Three strictly correlated electrons in a dot of 13 squares

In the continuous plane, the density ρ is constant on unit squares, listed with their lowest corners: A (1,0) 0.15, B (2,0) 0.25, C (3,0) 0.15, D (1,1) 0.3, E (2,1) 0.5, F (3,1) 0.35, G (4,1) 0.1, H (0,2) 0.05, J (1,2) 0.25, K (2,2) 0.4, L (3,2) 0.3, M (4,2) 0.1, P (1,3) 0.1. Pairs at distance d repel with w = 1/d. V is the least mean repulsion of any plan, a joint distribution of the 3 positions with density ρ.

Bounds on V are rounded outwards (lower ones down, upper ones up). Gaps come from the printed numbers.

With ∫rρ = (7.8, 5.25) and ∫r²ρ = 34.400, the mean d² of a pair is at most (34.400 − 88.403/3) ≈ 4.932, which would need a fixed centre of mass. As w is falling and convex in d², V ≥ 1.350.

A plan on cell centres becomes a continuous one, with the same distances, when all particles slide together across their cells. This one gives V ≤ 1.684:
probability | cells | d² | repulsion, rounded
0.15 | AEL | 2, 8, 2 | 0.707 + 0.354 + 0.707 = 1.768
0.05 | BDL | 2, 5, 5 | 0.707 + 0.447 + 0.447 = 1.601
0.15 | BFK | 2, 4, 2 | 0.707 + 0.500 + 0.707 = 1.914
0.05 | BJL | 5, 5, 4 | 0.447 + 0.447 + 0.500 = 1.394
0.05 | CDK | 5, 5, 2 | 0.447 + 0.447 + 0.707 = 1.601
0.1 | CEP | 2, 13, 5 | 0.707 + 0.277 + 0.447 = 1.431
0.2 | DFK | 4, 2, 2 | 0.500 + 0.707 + 0.707 = 1.914
0.1 | EGJ | 4, 2, 10 | 0.500 + 0.707 + 0.316 = 1.523
0.05 | EHL | 5, 2, 9 | 0.447 + 0.707 + 0.333 = 1.487
0.1 | EJM | 2, 5, 9 | 0.707 + 0.447 + 0.333 = 1.487

For a lower bound, take any plan and round each coordinate up or down at random, independently and without bias, to a mesh of spacing h. That adds a variance of h²/6 on average, so if w″ ≤ κ the repulsion rises by at most κh²/6 for each pair and axis, or κh² in all. Lowering 1/d to (3c² − d²)/(2c³) for d < c makes κ = 2/c³. Whatever the plan, each cell's weight goes equally to its corners, giving node occupations m. So for any potential u on the nodes, the rounded plan costs at least the mesh bound, Σmu + min(repulsion − Σu), minimized over all their configurations. For h = 1 and c = 2.1, with an optimal u rounded:
y = 0, x = 1, 2, 3, 4: m = 0.0375, 0.1, 0.1, 0.0375; u = 0.124, 0.311, 0.345, 0.203
y = 1, x = 1, 2, 3, 4, 5: m = 0.1125, 0.3, 0.3125, 0.15, 0.025; u = 0.311, 0.567, 0.601, 0.385, 0.129
y = 2, x = 0, 1, 2, 3, 4, 5: m = 0.0125, 0.15, 0.3625, 0.3875, 0.2125, 0.05; u = 0.056, 0.352, 0.605, 0.644, 0.425, 0.129
y = 3, x = 0, 1, 2, 3, 4, 5: m = 0.0125, 0.1, 0.1875, 0.175, 0.1, 0.025; u = 0, 0.207, 0.389, 0.429, 0.249, 0.062
y = 4, x = 1, 2: m = 0.025, 0.025; u = 0.037, 0.133
Rounded down, Σmu is 1.3502 and the minimum is 0.0077, with particles at (5, 1), (2, 2) and (2, 2).

Finer meshes, with upper bounds from sliding plans across cells of side h (the best of which stands for V in gap/V), give
h | nodes | c | mesh bound | κh², rounded up | V ≥ | V ≤ | gap/V | time
1 | 23 | 2.1 | 1.357 | 0.216 | 1.141 | 1.684 | 35% | 0.01 s
1/2 | 71 | 1.8 | 1.456 | 0.086 | 1.370 | 1.556 | 12% | 0.05 s
1/3 | 145 | 1.7 | 1.481 | 0.046 | 1.435 | 1.540 | 6.9% | 0.4 s
1/4 | 245 | 1.7 | 1.485 | 0.026 | 1.459 | 1.534 | 4.9% | 2 s
1/6 | 523 | 1.6 | 1.502 | 0.014 | 1.488 | 1.531 | 2.8% | 18 s

Averages over the finest plan (uncertified):
one electron in | the others' centre | nearest neighbour
A, around (1.5, 0.5) | (2.8, 2.1) | 1.9
B, around (2.5, 0.5) | (2.7, 2.2) | 1.7
C, around (3.5, 0.5) | (2.3, 2.0) | 1.9
D, around (1.5, 1.5) | (3.2, 1.7) | 1.7
E, around (2.5, 1.5) | (2.7, 2.1) | 1.6
F, around (3.5, 1.5) | (1.9, 1.9) | 1.6
G, around (4.5, 1.5) | (2.0, 1.8) | 2.0
H, around (0.5, 2.5) | (3.1, 1.6) | 2.3
J, around (1.5, 2.5) | (3.1, 1.5) | 1.7
K, around (2.5, 2.5) | (2.7, 1.2) | 1.6
L, around (3.5, 2.5) | (2.2, 1.4) | 1.7
M, around (4.5, 2.5) | (2.2, 1.6) | 2.2
P, around (1.5, 3.5) | (2.9, 1.5) | 2.2